Choosing operators to bound an ionization energy: one C–C π bond and two lone pairs of the anion C=C=C[S-]

The anion C₃H₃S⁻ (SMILES C=C=C[S-], with its heavy atoms numbered from the left). Its heavy atoms lie in the xy plane. Bond lengths in Å: C2–C3 1.31. We keep 6 electrons in 5 localized RHF/cc-pVDZ orbitals, and freeze the other 32. Filled in the mean field: 1 = πz(C2–C3), 2 = pz(S), 3 = p(S). Empty: 4 = πz*(C2–C3), 5 = outer d(S). Outer orbitals lie beyond the valence shells.

Let a_p and b_p remove an up and a down electron from orbital p, and E_pq = a_p†a_q + b_p†b_q. Then H = Σ h_pq E_pq + ½ Σ (pq|rs) (E_pq E_rs − δ_qr E_ps) is defined by these rounded integrals, with h_pq = h_qp and (pq|rs) = (qp|rs) = (rs|pq). Any others are set to zero. That can drop small repulsion integrals, apart from their mean field, which we add to h. With that and the rounding, this H is only a model of the active space. Energies are in millihartree.
h11 = −1564, h22 = −1750, h33 = −1747, h44 = −1274, h55 = −999, h12 = −100, h14 = 127, h15 = 1, h24 = −44, h25 = −5, h45 = −23
(11|11) = 463, (11|22) = 230, (11|33) = 218, (11|44) = 456, (11|55) = 220, (22|22) = 430, (22|33) = 392, (22|44) = 261, (22|55) = 449, (33|33) = 450, (33|44) = 245, (33|55) = 460, (44|44) = 485, (44|55) = 252, (55|55) = 523
(12|12) = 9, (14|14) = 126, (23|23) = 24, (24|24) = 29, (25|25) = 73, (34|34) = 2, (35|35) = 77, (45|45) = 7
(11|12) = −2, (11|14) = 18, (11|15) = −2, (11|24) = −56, (11|25) = 6, (11|45) = −8, (22|12) = 13, (22|14) = −38, (22|24) = 47, (22|25) = −3, (22|45) = 3, (33|12) = 11, (33|14) = −35, (33|24) = 42, (33|25) = −2, (33|45) = 3, (44|12) = 6, (44|14) = −14, (44|15) = −4, (44|24) = −54, (44|45) = −7, (55|12) = 11, (55|14) = −37, (55|24) = 57, (55|25) = −2, (55|45) = 4
(12|14) = −30, (12|25) = −2, (12|45) = 2, (14|15) = −4, (14|24) = −4, (14|25) = 7, (14|45) = −6, (23|34) = 6, (24|45) = 2, (25|45) = 19

Let E₁ be the lowest energy of this finite-basis H for 6 electrons with total spin 0 (sector 1), and E₂ that for 5 electrons with total spin 1/2 (sector 2), in the same orbitals. To bound E₂ − E₁ we need both energies from both sides. ⟨H⟩ is linear in the moments γ_pq = ⟨E_pq⟩ and Γ(pq|rs) = ⟨E_pq E_rs⟩ − δ_qr γ_ps, the spin-free one- and two-electron reduced density matrices (RDMs). As H is real, we can take the state to be real, with γ_pq = γ_qp and Γ(pq|rs) = Γ(rs|pq) = Γ(qp|sr). Minimizing ⟨H⟩ over all values of the moments that meet a chosen set of necessary conditions is a semidefinite program, and gives a lower bound (the variational 2-RDM method, or bootstrap).

Our operators are the excitations E_pq, the triplet excitations M_pq = √6 b_p†a_q, the singlet pairs S_pq = b_q a_p + b_p a_q, the triplet pairs T_pq = √6 a_q a_p, the hole pairs S† and T†, and c_p = √2 a_p and c†. The square roots only clear fractions. Averaging a state over all directions of its spin leaves γ and Γ unchanged, so we always do so, for trial states too. Then γ and Γ determine the averages of our operators' products. Normal ordering gives
⟨E_pq†E_rs⟩ = δ_pr γ_qs + Γ(qp|rs)
⟨M_pq†M_rs⟩ = 3δ_pr γ_qs − Γ(qp|rs) − 2Γ(qs|rp)
⟨S_pq†S_rs⟩ = Γ(pr|qs) + Γ(ps|qr)
⟨T_pq†T_rs⟩ = Γ(pr|qs) − Γ(ps|qr)
For holes, add 2δ_pq w_rs + 2δ_rs w_pq − δ_ps w_rq − δ_rq w_ps to each Γ(pq|rs), where w = δ − γ.

The N-representability conditions that we impose are:
- Sum rules, two for the number of electrons and one for the total spin: in sector 1, Σ γ_pp = 6, Σ_r Γ(pq|rr) = 5γ_pq and Σ_r Γ(pr|rq) = −γ_pq, and in sector 2, Σ γ_pp = 5, Σ_r Γ(pq|rr) = 4γ_pq and Σ Γ(pq|qp) = −4.
- Box bounds: 0 ≤ γ_pp ≤ 2, 0 ≤ Γ(pp|qq) ≤ 4, and any other γ is within ±1 and Γ within ±2.
- ⟨A†A⟩ ≥ 0 for each single operator A above.
- The square O†O has ⟨O†O⟩ ≥ 0 for every real combination O of the operators in a chosen basis, so that their moment matrix ⟨A†B⟩ is positive semidefinite. It has a block for each type of operator, and the constant 1 counts as type E. Complete blocks give the P (S, T), Q (S†, T†) and G (E, M) conditions.

This H is small enough to diagonalize, so we do that first. To make a trial state for each sector, we take the main kets of its exact lowest state, and optimize and round their amplitudes. Each trial state, which we don't normalize, gives an upper bound. In its kets, pq creates the singlet pair a_p†b_q† + a_q†b_p†, pp creates a_p†b_p†, and a lone p creates a_p†.
ψ₁ = 500|11 22 33⟩ − 79|22 33 44⟩ − 22|11 22 55⟩ − 21|11 33 55⟩ − 12|11 33 44⟩ − 9|12 33 44⟩ + 5|11 24 33⟩ − 5|14 22 33⟩ + 3|22 44 55⟩ + 3|33 44 55⟩ − 2|14 25 33⟩
Its energy is U₁ ≈ −5512.335, and its correlation energy, counted from its first ket, is 27. The orbitals hold 1.95, 1.99, 2.00, 0.05 and 0.01 electrons.

ψ₂ = 100|11 33 2⟩ − 45|22 33 1⟩ − 16|33 44 2⟩ + 8|11 33 4⟩ − 8|22 33 4⟩ + 7|24 33 1⟩ − 5|11 55 2⟩ − 3|14 33 2⟩ + 2|22 55 1⟩ + 2|33 55 1⟩ + |33 44 1⟩
Its energy is U₂ ≈ −5440.417, and its correlation energy, counted from the determinant of its most occupied natural orbitals, is 30. The orbitals hold 1.78, 1.16, 2.00, 0.06 and 0.01 electrons, each rounded separately. We also solve each sector with complete blocks beforehand, and use those bounds and the exact energies to decide when to stop.

Each sector's gap is its U minus its lower bound, a gain is a rise of that bound, and the window on E₂ − E₁ is the sum of the two gaps. We use one basis for both sectors. We start from 47 operators, and add 8 by a quick search in sector 1 that, after each solve, takes the candidate with the highest estimated gain per operator. That gives this basis:
Complete blocks: c, c†
Block E: 1, E11, E14, E22, E24, E25, E33, E35, E41, E44, E53, E54, E55
Block M: M11, M14, M21, M22, M24, M33, M35, M41, M44, M53, M54, M55
Block S: S11, S14, S22, S33, S35, S44, S55
Block S†: S11†, S14†, S22†, S24†, S33†, S35†, S44†, S55†
Block T: T14, T35
Block T†: T12†, T14†, T35†
The bounds are then −5575.9 and −5527.9.

At each step we look for single operators or groups of up to three that would rule out either sector's minimizer, and shortlist them by cheap estimates that use the trial states. We try each candidate by solving both sectors again, and keep the one that narrows the window most per operator. Those that we show or work through are picked afterwards: the winner, the best for each sector alone, and a sample that favours the better ones. We give each with the lowest eigenvalue that its block would have at each sector's minimizer. It can gain only where that is negative. Choices are made before rounding, and ties or very near ties are broken arbitrarily. Gains, losses and computed bounds follow from the rounded gaps, so a very small gain or loss shows as zero. Moments, matrix entries, weights and other diagnostics are each rounded from unrounded values, so they can disagree in the last digits, or show as zero when small. Numbers are computed in floating point unless they are called proved. Proved bounds are rounded outwards, and their differences come from the printed numbers. By the minimizer we mean the optimal moments, taken near their analytic centre if they aren't unique.

The dual solution is a certificate: it writes ⟨H⟩ as the bound plus nonnegative terms, such as weighted squares. A term's slack is its value in ψ, so the slacks add up to the gap and show where the bound, or ψ, falls short. In a tight certificate, an operator's square can therefore have a large weight only if the operator nearly annihilates ψ. A certificate's split into squares isn't unique, so squares that we quote in different places can come from different splits.

Step 1. The gaps are 63.6 and 87.5. We try 19 candidates, and show 10.
The minimizer in sector 1 has Γ(11|15) = 2 (0.00 in ψ₁; coefficient −4 in ⟨H⟩, counting every term with this moment), γ11 = 1.94, γ15 = −0.14, γ55 = 0.01, Γ(11|11) = 1.94, Γ(11|55) = 0.01 and Γ(15|51) = 0.00. For O = M11 + M15,
⟨O†O⟩ = [3γ11 − 3Γ(11|11)] + [3γ55 − 2Γ(11|55) − Γ(15|51)] + 2[3γ15 − 3Γ(11|15)] = 0.00 + 0.01 − 12.84 = −12.83, against less than 0.1 in ψ₁.
add | eigenvalue in sector 1 | in sector 2 | gain in sector 1 | in sector 2
E12, E21, E52 | −3.9 | −4.2 | 25.6 | 39.4
E21 | −1.9 | −1.9 | 8.4 | 15.3
E45 | −2.0 | −1.9 | 11.0 | 12.2
M15 | −12 | −10 | 31.8 | 31.2
M42 | −3.7 | −4.5 | 8.3 | 11.2
M45 | −6.4 | −6.3 | 11.2 | 14.4
M51 | −8.9 | −6.7 | 27.4 | 21.6
M52 | −3.7 | −3.6 | 7.7 | 8.7
S15 | −5.8 | −5.2 | 18.5 | 21.0
S25 | −4.4 | −4.4 | 8.0 | 8.2
We keep M15, which moves an electron from outer d(S) to πz(C2–C3) and flips its spin. Since M15 takes an electron from the nearly empty outer d(S), it nearly annihilates ψ₁, and its square averages to only 0.0005 there. The new certificate in sector 1 has M15 in the square of M14 − 0.71 M15 − 0.29 M54 − 0.23 M41 + …, with weight 8.0, and its cross terms with M15 supply all of the coefficient −8 of Γ(14|15) in ⟨H⟩.

Step 2. The gaps are 31.8 and 56.3. We try 18 candidates, and show 7.
Sector 2. Slack in each block or other part of the certificate, leaving out any that rounds to zero: box bounds 24, single operators 1, E 11, M 12, S 4, S† 4.
The minimizer in sector 2 has Γ(24|54) = −2 (0.00 in ψ₂; coefficient 4 in ⟨H⟩), γ44 = 0.16, γ55 = 0.02, Γ(22|44) = 0.14, Γ(24|42) = 0.07, Γ(44|55) = 0.04 and Γ(45|54) = −0.02. For O = M24 − M45,
⟨O†O⟩ = [3γ44 − 2Γ(22|44) − Γ(24|42)] + [3γ55 − 2Γ(44|55) − Γ(45|54)] + 6Γ(24|54) = 0.13 + 0.00 − 12.00 = −11.87, against 0.1 in ψ₂.
add | eigenvalue 1 | eigenvalue 2 | gain 1 | gain 2
E12 | −2.2 | −2.3 | 12.2 | 16.9
M12, M25, M52 | −8.4 | −8.5 | 18.1 | 27.2
M42 | −3.7 | −4.5 | 8.3 | 11.8
M45 | −6.7 | −6.6 | 15.4 | 18.0
M52 | −3.7 | −3.6 | 7.8 | 8.5
S15 | −2.6 | −3.4 | 11.0 | 13.3
S25† | −2.8 | −2.6 | 12.2 | 11.2
We keep M45, which moves an electron from outer d(S) to πz*(C2–C3) and flips its spin. Since M45 takes an electron from the nearly empty outer d(S), it nearly annihilates ψ₂, and its square averages to only 0.016 there. The new certificate in sector 2 has M45 in the square of M45 + 0.19 M55 + 0.06 M44 − 0.05 M22 + …, with weight 61.

Step 3. The gaps are 16.37 and 38.3. We try 20 candidates, and show 11.
Sector 1. Terms with most slack, taking at most one from each block: 4.0(2 − Γ(12|52)) has 8.0; 2.0(2 + Γ(15|22)) has 4.0.
Sector 2. Slack by part: box bounds 12.1, single operators 0.9, E 7.7, M 10.5, S 3.1, S† 3.8, T 0.2.
Sector 2. Terms with most slack: 4.0(2 − Γ(12|52)) has 8; the square of E11 + 0.89 E44 − 0.67 E24 − 2.05 + … with weight 99 has 7; the square of M24 + 0.6 M14 − 0.6 M55 + 0.49 M11 + … with weight 27 has 5.
The minimizer in sector 2 has Γ(12|52) = 2 (0.00 in ψ₂; coefficient −4 in ⟨H⟩), γ22 = 1.37, γ55 = 0.02, Γ(12|21) = −1.29 and Γ(25|52) = 0. For O = E12 − E25,
⟨O†O⟩ = [γ22 + Γ(12|21)] + [γ55 + Γ(25|52)] − 2Γ(12|52) = 0.08 + 0.02 − 4.00 = −3.90, against 0.20 in ψ₂.
add | eigenvalue 1 | eigenvalue 2 | gain 1 | gain 2
E12 | −2.0 | −2.0 | 8.22 | 11.6
E21 | −1.0 | −1.2 | 4.55 | 10.3
E31 | −1.0 | −0.87 | 3.78 | 3.8
E51 | −1.9 | −1.8 | 3.75 | 4.1
M12 | −0.061 | −0.90 | 1.56 | 8.8
M12, M25 | −6.6 | −6.6 | 13.39 | 21.6
M52 | −3.7 | −3.5 | 7.78 | 7.1
S15 | −2.5 | −3.3 | 7.92 | 9.5
S15† | −4.0 | −3.9 | 8.24 | 10.2
T13 | −1.1 | −1.5 | 3.04 | 3.5
T15, T24 | −0.063 | −0.77 | 0.81 | 5.9
We keep E12, which moves an electron from pz(S) to πz(C2–C3). To see why E12 and E11 go together, note that E12|22 33 1⟩ = −0.5 E11|11 33 2⟩. These kets have amplitudes −45 and 100 in ψ₂, so they cancel in E12 − 0.23 E11. Its square averages to 0.044 in ψ₂, against 0.19 for E12 alone. The new certificate in sector 2 has E12 in the square of E12 − 0.56 E14 − 0.24 E44 − 0.18 E11 − 0.05 E25 + …, with weight 41, and its cross terms with E12 supply all of the coefficient −4 of Γ(12|52) in ⟨H⟩.

Step 4. The gaps are 8.15 and 26.71. We try 20 candidates, and show 7.
Sector 1. Terms with most slack: 2.0(2 + Γ(15|22)) has 4.0; the square of E25 − 0.79 E24 + 0.53 E11 − 0.9 + … with weight 59 has 1.4.
Sector 1. The off-diagonal moments that lower the minimizer's energy most, relative to ψ₁, are Γ(12|25) = 1.00 (0.00 in ψ₁; coefficient −4 in ⟨H⟩), γ12 = 0.023 (0.007 in ψ₁; coefficient −200 in ⟨H⟩), Γ(14|14) = −0.323 (−0.308 in ψ₁; coefficient 126 in ⟨H⟩) and Γ(25|25) = −0.107 (−0.083 in ψ₁; coefficient 73 in ⟨H⟩).
Sector 2. Slack by part: box bounds 4.1, single operators 0.6, E 9.4, M 7.1, S 2.4, S† 3.0, T 0.1.
Sector 2. Terms with most slack: the square of E11 + 0.94 E44 − 0.72 E24 − 1.98 + … with weight 109 has 5; 2.0(2 + Γ(15|22)) has 4.0; the square of M44 − 0.86 M45 − 0.81 M54 + 0.53 M21 + … with weight 5.0 has 3.2.
Sector 2. Off the diagonal, the energy is lowered most by Γ(11|24) = 0.28 (0.07 in ψ₂; coefficient −112 in ⟨H⟩), Γ(14|14) = −0.38 (−0.25 in ψ₂; coefficient 126 in ⟨H⟩) and γ24 = 0.10 (−0.01 in ψ₂; coefficient −88 in ⟨H⟩).
The minimizer in sector 2 has Γ(12|25) = 1.03 (0.00 in ψ₂; coefficient −4 in ⟨H⟩), γ11 = 1.71, γ15 = 0.00, γ55 = 0.01, Γ(12|21) = −1.18 and Γ(25|52) = 0. For O = E25 − 0.8 E21,
⟨O†O⟩ = [γ55 + Γ(25|52)] + 0.64[γ11 + Γ(12|21)] − 1.6[γ15 + Γ(12|25)] = 0.01 + 0.34 − 1.65 = −1.30, against 0.52 in ψ₂.
add | eigenvalue 1 | eigenvalue 2 | gain 1 | gain 2
E21 | −1.0 | −1.1 | 4.76 | 13.28
S12, S25 | −0.44 | −0.83 | 4.70 | 12.38
S13 | −0.39 | −0.47 | 3.00 | 3.61
S12†, S25† | −1.0 | −0.85 | 4.56 | 10.15
T12, T25 | −1.3 | −1.8 | 3.79 | 4.63
T13† | −2.9 | −2.7 | 3.78 | 3.72
T25† | −2.9 | −2.1 | 3.80 | 3.12
We keep E21, which moves an electron from πz(C2–C3) to pz(S).

Step 5. The gaps are 3.39 and 13.43. We try 30 candidates, and show 7.
Sector 2. Slack by part: single operators 0.5, E 5.9, M 4.6, S 0.9, S† 1.5.
Sector 2. Terms with most slack: the square of E11 + 0.86 E44 − 0.46 E24 − 1.85 + … with weight 186 has 3.9; the square of M14 + 0.9 M55 − 0.54 M24 − 0.44 M44 + … with weight 17 has 2.4; the square of S22† + 0.39 S24† + 0.35 S33† + 0.18 S11† + … with weight 26 has 1.3.
The minimizer in sector 2 has Γ(11|45) = 0.054 (0.00 in ψ₂; coefficient −16 in ⟨H⟩), Γ(14|51) = −0.021 (0.000 in ψ₂; coefficient −8 in ⟨H⟩), Γ(11|44) = 0.02, Γ(11|55) = 0.01, Γ(14|41) = 0.00 and Γ(15|51) = −0.01. For O = T14 − T15,
⟨O†O⟩ = [Γ(11|44) − Γ(14|41)] + [Γ(11|55) − Γ(15|51)] − 2[Γ(11|45) − Γ(14|51)] = 0.020 + 0.020 − 0.150 = −0.110, against 0.041 in ψ₂.
add | eigenvalue 1 | eigenvalue 2 | gain 1 | gain 2
E42 | −0.0054 | −0.051 | 0.49 | 5.30
E52 | −0.012 | −0.020 | 0.91 | 0.79
S12, S45 | −0.027 | −0.15 | 0.49 | 3.69
S34† | −0.0074 | 0 | 0.39 | 0.00
T15 | 0.0003 | −0.054 | 0.00 | 0.28
T25† | −0.0084 | 0.10 | 0.04 | 0.00
T34† | −0.022 | 0.10 | 0.36 | 0.00
We keep E42, which moves an electron from pz(S) to πz*(C2–C3).

Step 6. The gaps are 2.902 and 8.13. We try 28 candidates, and show 6.
Sector 1. Terms with most slack: the square of E25 + 0.3 E14 + 0.2 E54 + 0.36 + … with weight 89 has 0.9; the square of M22 − 0.97 M45 − 0.93 M15 + 0.25 M44 + … with weight 12 has 0.5.
Sector 1. Off the diagonal, the energy is lowered most by Γ(24|33) = 0.016 (0.037 in ψ₁; coefficient 84 in ⟨H⟩), Γ(25|25) = −0.105 (−0.083 in ψ₁; coefficient 73 in ⟨H⟩), Γ(14|25) = −0.11 (−0.02 in ψ₁; coefficient 14 in ⟨H⟩) and Γ(22|24) = 0.009 (0.019 in ψ₁; coefficient 94 in ⟨H⟩).
Sector 2. Terms with most slack: the square of E25 + 0.21 E54 + 0.09 E14 + 0.08 E41 + … with weight 94 has 1.3; the square of M14 − 0.92 M15 − 0.87 M55 + 0.37 M24 + … with weight 17 has 1.2; the square of S55 + 0.09 S22 − 0.08 S14 + 0.07 S44 + … with weight 214 has 0.6.
The minimizer in sector 2 has Γ(12|54) = −0.12 (0.00 in ψ₂; coefficient 4 in ⟨H⟩). For A = E45, B = E12 and C = E11,
⟨A†A⟩ = γ55 + Γ(45|54) = 0.00
⟨A†B⟩ = Γ(12|54) = −0.12, ⟨B†B⟩ = γ22 + Γ(12|21) = 0.26
⟨A†C⟩ = Γ(11|45) = 0.05, ⟨B†C⟩ = γ12 + Γ(11|12) = 0.74, ⟨C†C⟩ = γ11 + Γ(11|11) = 3.29
So O = A + 0.7B − 0.2C has ⟨O†O⟩ = −0.14, against 0.035 in ψ₂.
add | eigenvalue 1 | eigenvalue 2 | gain 1 | gain 2
E31 | −0.000003 | −0.050 | 0.000 | 0.10
E45 | −0.017 | −0.11 | 0.645 | 1.60
E52 | −0.012 | −0.014 | 0.925 | 0.78
M31 | 0 | −0.11 | 0.000 | 0.06
S12, S45 | −0.020 | −0.090 | 0.223 | 1.42
T45 | 0.0009 | −0.0074 | 0.000 | 0.02
We keep E45, which moves an electron from outer d(S) to πz*(C2–C3). The new certificate in sector 2 has E45 in the square of E45 + 0.82 E25 − 0.27 E44 + 0.46 + …, with weight 48.

Step 7. The gaps are 2.257 and 6.53. We try 32 candidates, and show 10.
The minimizer in sector 1 has Γ(14|25) = −0.09 (−0.02 in ψ₁; coefficient 14 in ⟨H⟩). For A = E25, B = E41 and C = E52,
⟨A†A⟩ = γ55 + Γ(25|52) = 0.0072
⟨A†B⟩ = Γ(14|25) = −0.091, ⟨B†B⟩ = γ11 + Γ(14|41) = 1.95
⟨A†C⟩ = Γ(25|25) = −0.103, ⟨B†C⟩ = Γ(14|52) = 0.01, ⟨C†C⟩ = γ22 + Γ(25|52) = 1.99
So O = A + 0.05B + 0.05C has ⟨O†O⟩ = −0.0023, against 0.0036 in ψ₁.
add | eigenvalue 1 | eigenvalue 2 | gain 1 | gain 2
E15 | −0.0070 | −0.32 | 0.112 | 0.60
E52 | −0.0094 | −0.011 | 0.774 | 0.58
M12 | −0.011 | −0.075 | 0.220 | 0.25
M25 | −0.019 | −0.15 | 0.019 | 0.11
S12 | −0.0044 | −0.025 | 0.072 | 0.29
S12, S25 | −0.0055 | −0.15 | 0.096 | 0.68
S13 | 0 | −0.0041 | 0.000 | 0.07
S15 | −0.00015 | −0.011 | 0.000 | 0.21
S24 | −0.0076 | −0.029 | 0.174 | 1.12
T15 | 0.0086 | −0.0026 | 0.000 | 0.00
We keep E52, which moves an electron from pz(S) to outer d(S). Note that E25|11 33 55⟩ = E52|11 22 33⟩. These kets have amplitudes −21 and 500 in ψ₁, so they cancel in E25 + 0.042 E52. Its square averages to 0.00013 in ψ₁, against 0.0036 for E25 alone.

Step 8. The gaps are 1.483 and 5.95. We try 29 candidates, and show 8.
Sector 1. Terms with most slack: the square of E11 + 0.96 E44 − 0.75 E24 − 1.78 + … with weight 58 has 0.48; the square of M22 + 0.75 M44 − 0.46 M45 − 0.41 M11 + … with weight 16 has 0.16.
The minimizer in sector 2 has Γ(25|45) = −0.0142 (0.003 in ψ₂; coefficient 38 in ⟨H⟩), Γ(22|22) = 0.46, Γ(22|24) = −0.080, Γ(22|44) = 0.089, Γ(24|42) = −0.016, Γ(25|25) = −0.029 and Γ(55|55) = 0.0084. For O = S55 + 0.7 S24 + 0.2 S22,
⟨O†O⟩ = 2Γ(55|55) + 0.49[Γ(22|44) + Γ(24|42)] + 0.08Γ(22|22) + 2.8Γ(25|45) + 0.8Γ(25|25) + 0.56Γ(22|24) = 0.0168 + 0.0358 + 0.0368 − 0.0398 − 0.0232 − 0.0448 = −0.0184, against 0.017 in ψ₂.
add | eigenvalue 1 | eigenvalue 2 | gain 1 | gain 2
E15 | −0.0090 | −0.25 | 0.120 | 0.47
M12 | −0.0086 | −0.067 | 0.221 | 0.19
S12, S25 | −0.0054 | −0.12 | 0.127 | 0.55
S24 | −0.0050 | −0.029 | 0.153 | 1.07
S12†, S15† | −0.0058 | −0.043 | 0.059 | 0.26
T12, T15, T25 | −0.0043 | −0.035 | 0.009 | 0.18
T25 | 0.0058 | −0.012 | 0.000 | 0.02
T45† | −0.010 | 0.027 | 0.173 | 0.00
We keep S24, which takes a singlet pair from pz(S) and πz*(C2–C3).

Step 9. The gaps are 1.330 and 4.88. We try 29 candidates, and show 11.
Sector 1. Slack by part: E 0.77, M 0.36, S 0.11, S† 0.09.
The minimizer in sector 2 has Γ(11|44) = 0.008 (0.023 in ψ₂) and Γ(14|41) = 0.008 (−0.004 in ψ₂; coefficient 126 in ⟨H⟩). For A = T14 and B = T12,
⟨A†A⟩ = Γ(11|44) − Γ(14|41) = 0
⟨A†B⟩ = Γ(11|24) − Γ(12|41) = 0.091, ⟨B†B⟩ = Γ(11|22) − Γ(12|21) = 2.93
So O = A − 0.03B has ⟨O†O⟩ = −0.0028, against 0.023 in ψ₂.
add | eigenvalue 1 | eigenvalue 2 | gain 1 | gain 2
E15 | −0.010 | −0.24 | 0.135 | 0.49
M25 | −0.011 | −0.085 | 0.019 | 0.04
M51 | −0.020 | −0.010 | 0.201 | 0.12
S12 | −0.0044 | −0.052 | 0.088 | 0.41
S45 | −0.0022 | −0.027 | 0.007 | 0.34
S12†, S15†, S25† | −0.0082 | −0.054 | 0.116 | 0.15
T12 | 0.0085 | −0.0028 | 0.000 | 0.02
T12, T15, T25 | −0.0031 | −0.029 | 0.004 | 0.13
T12, T25 | −0.0018 | −0.021 | 0.004 | 0.12
T15 | 0.0074 | −0.0049 | 0.000 | 0.02
T24, T45 | −0.0014 | −0.00056 | 0.001 | 0.01
We keep E15, which moves an electron from outer d(S) to πz(C2–C3).

Step 10. The gaps are 1.195 and 4.39. We try 29 candidates, and show 8.
Sector 2. Slack by part: single operators 0.26, E 2.14, M 1.12, S 0.49, S† 0.35, T 0.03.
Sector 2. Terms with most slack: the square of E11 + 0.85 E44 + 0.48 E14 − 1.77 + … with weight 173 has 1.0; the square of M14 + 0.22 M11 + 0.21 M24 − 0.18 M41 + … with weight 70 has 0.7; the square of S55 − 0.33 S14 + 0.11 S44 + 0.07 S22 + … with weight 236 has 0.26.
The minimizer in sector 2 has Γ(14|14) = −0.29 (−0.25 in ψ₂; coefficient 126 in ⟨H⟩) and Γ(14|24) = −0.042 (−0.065 in ψ₂; coefficient −8 in ⟨H⟩). For A = S44, B = S12, C = S22 and D = S11,
⟨A†A⟩ = 2Γ(44|44) = 0.112
⟨A†B⟩ = 2Γ(14|24) = −0.085, ⟨B†B⟩ = Γ(11|22) + Γ(12|21) = 1.00
⟨A†C⟩ = 2Γ(24|24) = −0.039, ⟨B†C⟩ = 2Γ(12|22) = 0.78, ⟨C†C⟩ = 2Γ(22|22) = 0.89
⟨A†D⟩ = 2Γ(14|14) = −0.583, ⟨B†D⟩ = 2Γ(11|12) = 0.74, ⟨C†D⟩ = 2Γ(12|12) = −0.02, ⟨D†D⟩ = 2Γ(11|11) = 3.10
So O = A − 0.4B + 0.4C + 0.3D has ⟨O†O⟩ = −0.052, against 0.011 in ψ₂.
add | eigenvalue 1 | eigenvalue 2 | gain 1 | gain 2
E32 | −0.0039 | −0.011 | 0.001 | 0.00
E51 | −0.0012 | −0.0031 | 0.080 | 0.08
M12 | −0.0082 | −0.039 | 0.156 | 0.07
M25 | −0.0068 | −0.021 | 0.009 | 0.01
S12 | −0.0056 | −0.044 | 0.065 | 0.34
S15 | −0.000038 | −0.0060 | 0.000 | 0.10
T34† | −0.0022 | 0.027 | 0.009 | 0.00
T45† | −0.0026 | 0.025 | 0.075 | 0.00
We keep S12, which takes a singlet pair from πz(C2–C3) and pz(S).

Step 11. The gaps are 1.130 and 4.05. We try 27 candidates, and show 7.
The minimizer in sector 2 has Γ(13|32) = −0.327 (−0.356 in ψ₂; coefficient 0 in ⟨H⟩), γ11 = 1.752 (1.775 in ψ₂), γ12 = 0.364, γ22 = 1.21, Γ(13|31) = −1.752 and Γ(23|32) = −1.18. For O = E31 − 0.7 E32,
⟨O†O⟩ = [γ11 + Γ(13|31)] + 0.49[γ22 + Γ(23|32)] − 1.4[γ12 + Γ(13|32)] = 0.000 + 0.015 − 0.052 = −0.037, against 0.0045 in ψ₂.
add | eigenvalue 1 | eigenvalue 2 | gain 1 | gain 2
E23, E31 | −0.28 | −0.0043 | 0.005 | 0.00
E31, E32 | −0.0041 | −0.035 | 0.001 | 0.10
M12 | −0.0056 | −0.037 | 0.101 | 0.18
M42 | −0.0044 | −0.0021 | 0.047 | 0.01
M52 | −0.00056 | −0.0050 | 0.010 | 0.05
S12† | −0.56 | −0.043 | 0.056 | 0.17
T15† | −0.00028 | 0.023 | 0.017 | 0.00
We keep M12, which moves an electron from pz(S) to πz(C2–C3) and flips its spin. The operator M12 + 0.5 M22 puts an electron into the combination of orbitals φ1 + 0.5φ2 (where φ_p is orbital p), which already holds 1.94 electrons. So its square averages to only 0.14 in ψ₂, against 0.60 for M12 alone. The new certificate in sector 2 has M12 in the square of M45 + 0.53 M11 + 0.45 M14 + 0.27 M12 − 0.12 M15 + …, with weight 10, and its cross terms with M12 supply −1.9 of the coefficient −10 of γ25 in ⟨H⟩.

Step 12. The gaps are 1.029 and 3.87. We try 28 candidates, and show 10.
The minimizer in sector 1 has Γ(13|23) = 0.32 (0.00 in ψ₁; coefficient 0 in ⟨H⟩). For A = S12† and B = S33†,
⟨A†A⟩ = 2 − γ11 − γ22 + Γ(11|22) + Γ(12|21) = 0.00
⟨A†B⟩ = 2Γ(13|23) = 0.64, ⟨B†B⟩ = 4 − 4γ33 + 2Γ(33|33) = 0.01
So O = A − B has ⟨O†O⟩ = −1.3, against 0.01 in ψ₁.
add | eigenvalue 1 | eigenvalue 2 | gain 1 | gain 2
E23, E31 | −0.31 | −0.0044 | 0.005 | 0.00
E31, E32, E34 | −0.0017 | −0.036 | 0.000 | 0.31
E51 | −0.00085 | −0.0016 | 0.051 | 0.03
M13, M32 | −0.88 | −0.0068 | 0.005 | 0.00
M23, M31 | −0.94 | 0 | 0.005 | 0.00
M51 | −0.0061 | −0.0018 | 0.098 | 0.03
S12† | −0.63 | −0.030 | 0.041 | 0.12
S25† | −0.0026 | −0.0028 | 0.042 | 0.03
T13† | −0.0011 | 0.022 | 0.002 | 0.00
T13†, T23†, T34† | −0.0022 | −0.015 | 0.008 | 0.01
We keep S12†, which puts a singlet pair into πz(C2–C3) and pz(S). The new certificate in sector 2 has S12† in the square of S11† − 0.49 S12† − 0.22 S24† + 0.13 S44† + …, with weight 16, and its cross terms with S12† supply −4.1 of the coefficient −8 of Γ(14|24) in ⟨H⟩.

Step 13. The gaps are 0.988 and 3.75. We try 26 candidates, and show 8.
The minimizer in sector 2 has Γ(23|34) = −0.016 (0.006 in ψ₂; coefficient 12 in ⟨H⟩), γ22 = 1.194, γ24 = −0.008, γ44 = 0.066, Γ(23|32) = −1.176 and Γ(34|43) = −0.066. For O = E34 + 0.7 E32,
⟨O†O⟩ = [γ44 + Γ(34|43)] + 0.49[γ22 + Γ(23|32)] + 1.4[γ24 + Γ(23|34)] = 0.000 + 0.009 − 0.034 = −0.025, against 0.0013 in ψ₂.
add | eigenvalue 1 | eigenvalue 2 | gain 1 | gain 2
E32, E34 | −0.00082 | −0.027 | 0.000 | 0.23
M32 | 0 | −0.0070 | 0.000 | 0.00
M51 | −0.0060 | −0.0013 | 0.091 | 0.02
M52 | −0.00039 | −0.0043 | 0.007 | 0.06
S13† | −0.00030 | −0.00082 | 0.001 | 0.00
S45† | −0.0017 | −0.0017 | 0.074 | 0.02
T24† | −0.00013 | 0.015 | 0.003 | 0.00
T45† | −0.0028 | 0.028 | 0.079 | 0.00
We keep E32 and E34. The new certificate in sector 2 has E32 in the square of E34 + 0.26 E32, with weight 22, and its cross terms with E32 supply all of the coefficient 12 of Γ(23|34) in ⟨H⟩.

With 14 operators added, the gaps are 0.988 and 3.52. We stop here, because little is left to gain in this way. Complete blocks would leave 0.572 and 3.04. This is what each of the earlier choices is now worth:
operators | loss in sector 1 if removed | in sector 2
M15 | 0.034 | 0.35
M45 | 0.074 | 0.26
E12 | 0.233 | 1.07
E21 | 0.057 | 4.24
E42 | 0.192 | 1.75
E45 | 0.322 | 1.13
E52 | 0.756 | 0.23
S24 | 0.142 | 0.70
E15 | 0.113 | 0.47
S12 | 0.021 | 0.54
M12 | 0.085 | 0.10
S12† | 0.041 | 0.16

The sum-of-squares certificate for the conditions that we chose, rounded to rational numbers and verified in exact arithmetic, proves E₁ ≥ −5513.324. These are some of its main squares:
weight | operator | slack
222 | S55 + 0.05 S33 + 0.05 S22 + 0.03 S24 + … | 0.05
209 | E14 + 0.16 E41 + 0.15 E21 − 0.11 + … | 0.09
73 | E11 + 0.96 E44 − 0.66 E24 − 1.98 + … | 0.26
53 | S11† + 0.45 S14† − 0.44 S24† + 0.15 S44† + … | 0.04
Note that S55|11 22 55⟩ = S33|11 22 33⟩. These kets have amplitudes −22 and 500 in ψ₁, so they cancel in S55 + 0.044 S33. Its square averages to 0.0070 in ψ₁, against 0.015 for S55 alone.

The sum-of-squares certificate for the conditions that we chose, rounded to rational numbers and verified in exact arithmetic, proves E₂ ≥ −5443.94. These are some of its main squares:
weight | operator | slack
289 | S55 + 0.06 S22 + 0.06 S33 + 0.04 S24 + … | 0.22
200 | S14 + 0.1 S24 − 0.08 S12 + 0.07 S11 + … | 0.09
172 | E11 + 0.89 E44 − 0.4 E24 − 1.85 + … | 0.41
84 | M14 + 0.27 M24 − 0.16 M41 + 0.13 M21 + … | 0.59
Note that S55|11 55 2⟩ = S33|11 33 2⟩. These kets have amplitudes −5 and 100 in ψ₂, so they cancel in S55 + 0.05 S33. Its square averages to 0.0017 in ψ₂, against 0.010 for S55 alone.

With the trial states, we have proved −5513.33 ≤ E₁ ≤ −5512.33 and −5443.94 ≤ E₂ ≤ −5440.41, and so 68.39 ≤ E₂ − E₁ ≤ 72.92. In particular, sector 1 is the lower. This holds for this rounded H, and is not a bound for the real molecule. Our earlier diagonalization gave E₂ − E₁ ≈ 71.59.